16 strictly correlated electrons in a power-law dot with a Gaussian core

In the continuous plane, 16 electrons have a density ρ that is the sum of a part ∝ exp(−r²), holding 8, and a part ∝ (1 + r²/16)⁻⁵, holding 8. Pairs at distance d repel with w = 1/√(d² + 1). V is the least mean repulsion of any plan, a joint distribution of the 16 positions with density ρ.

Bounds on V are rounded outwards (lower ones down, upper ones up), and percentages come from the printed numbers.

A first bound uses only ∫r²ρ = 8·1 + 8·(16/3) = 152/3. As Σ_{i<j} d² = 16Σ|r_i|² − |Σr_i|², the mean d² of the 120 pairs is at most (2/15)·(152/3) ≈ 6.76, and since w is falling and convex in d², V is at least 120 times w at that d²: V ≥ 43.0.

Upper bounds. The mean number N(r) within r is 1, 2, … at r = 0.323, 0.468, 0.589, 0.699, 0.806, 0.914, 1.03, 1.14, 1.28, 1.43, 1.61, 1.84, 2.14, 2.58, 3.30. Cut ρ into 1600 thin annuli of equal weight, deal them into 100 equally likely configurations, optimize each one's angles and rotate it at random. Placing electrons at N(r) = t, 1 + t, 2 + t, … for 0 < t < 1 gives V ≤ 58.3606, the zigzag t, 2 − t, 2 + t, 4 − t, 4 + t, … gives 58.3306, and annealing the deal gives 58.3228 (9 s).

Lower bounds. Suppose w ≥ g = u(r) + u(r′) + Σ_{l≤L} K_l(r, r′) cos lθ at all radii and mutual angles θ, where each kernel K_l is positive semidefinite. Summed over all pairs and self-pairs, its term is a sum of squared multipole moments, which average at least those of ρ (zero for l > 0). So V ≥ 15∫ρu + ½∬ρρK₀ − ½Σ∫ρK_l(r, r). A semidefinite program finds g in 20 radial splines, and interval arithmetic checks it everywhere, lowering it slightly where needed. Gaps to the best plan are relative to its repulsion:
L | unknowns | V ≥ | gap | time | g at r = r′ = 1.1
0 | 210 | 46.4946 | 20% | 4 s | 0.414
1 | 420 | 55.4791 | 4.9% | 8 s | 0.540 + 0.173 cos θ
2 | 630 | 57.5764 | 1.3% | 12 s | 0.584 + 0.220 cos θ + 0.049 cos 2θ
3 | 840 | 58.1318 | 0.33% | 14 s | 0.601 + 0.241 cos θ + 0.066 cos 2θ + 0.016 cos 3θ
4 | 1050 | 58.2762 | 0.080% | 14 s | 0.607 + 0.250 cos θ + 0.073 cos 2θ + 0.021 cos 3θ + 0.005 cos 4θ
6 | 1470 | 58.3126 | 0.017% | 22 s | 0.611 + 0.257 cos θ + 0.078 cos 2θ + 0.025 cos 3θ + 0.008 cos 4θ + 0.002 cos 5θ
8 | 1890 | no gain | 0.017% | 31 s | 0.611 + 0.257 cos θ + 0.078 cos 2θ + 0.026 cos 3θ + 0.008 cos 4θ + 0.002 cos 5θ + 0.001 cos 6θ
Terms of g under 0.0005 in size are left out.

So 58.3126 ≤ V ≤ 58.3228. What follows is uncertified.

The bound's derivative approximates the Kantorovich potential v = δV/δρ; a trap −v would balance the repulsion. The last three columns are averages over the best plan, for an electron at r and for the count within r:
r | N(r) | ρ | v − v(4.9) | outward force | distance to nearest neighbour | count's variance
0.14 | 0.19 | 3.1 | 6.68 | 0.39 | 0.56 | 0.2
0.25 | 0.61 | 3.0 | 6.62 | 0.69 | 0.57 | 0.2
0.5 | 2.25 | 2.6 | 6.37 | 1.3 | 0.59 | 0.4
0.69 | 3.92 | 2.1 | 6.09 | 1.7 | 0.63 | 0.3
0.86 | 5.50 | 1.7 | 5.78 | 2.0 | 0.67 | 0.4
1 | 6.78 | 1.4 | 5.49 | 2.1 | 0.70 | 0.4
1.3 | 9.17 | 0.86 | 4.83 | 2.3 | 0.82 | 0.2
1.5 | 10.43 | 0.60 | 4.37 | 2.3 | 0.97 | 0.7
1.9 | 12.24 | 0.30 | 3.50 | 2.1 | 1.2 | 0.2
2.5 | 13.85 | 0.13 | 2.38 | 1.6 | 1.6 | 0.4
3.8 | 15.39 | 0.026 | 0.797 | 0.90 | 2.6 | 0.2
4.9 | 15.80 | 0.0065 | 0 | 0.58 | 3.5 | 0.2

How closely the rounded series for g follow w at r = r′ = 1.1 (rounded and not yet lowered, they can slightly exceed it):
θ | w | L = 1 | L = 2 | L = 4 | L = 8
15° | 0.961 | 0.707 | 0.839 | 0.929 | 0.950
30° | 0.869 | 0.690 | 0.799 | 0.858 | 0.866
45° | 0.765 | 0.662 | 0.740 | 0.764 | 0.765
60° | 0.673 | 0.627 | 0.670 | 0.672 | 0.673
75° | 0.598 | 0.585 | 0.599 | 0.596 | 0.598
90° | 0.541 | 0.540 | 0.535 | 0.539 | 0.540
105° | 0.497 | 0.495 | 0.485 | 0.496 | 0.497
120° | 0.465 | 0.454 | 0.450 | 0.464 | 0.466
150° | 0.426 | 0.390 | 0.418 | 0.424 | 0.424
180° | 0.414 | 0.367 | 0.413 | 0.414 | 0.413

Each program's dual is a relaxed pair distribution. In any plan 16 + 2⟨Σ_{i<j} cos lθ⟩ is a mean square, but these distributions need to keep it nonnegative only for l ≤ L:
l | L = 1 | L = 2 | L = 4 | L = 8 | plan
1 | 0.1 | 0.5 | 0.1 | 0.2 | 0.2
2 | −216 | 0.7 | 2.1 | 1.1 | 0.7
3 | 60 | −200 | 1.0 | 3.0 | 3
4 | 229 | 74 | 7 | 1.9 | 2.5
5 | −49 | 35 | −120 | 12 | 13
6 | −172 | 188 | 90 | 4 | 7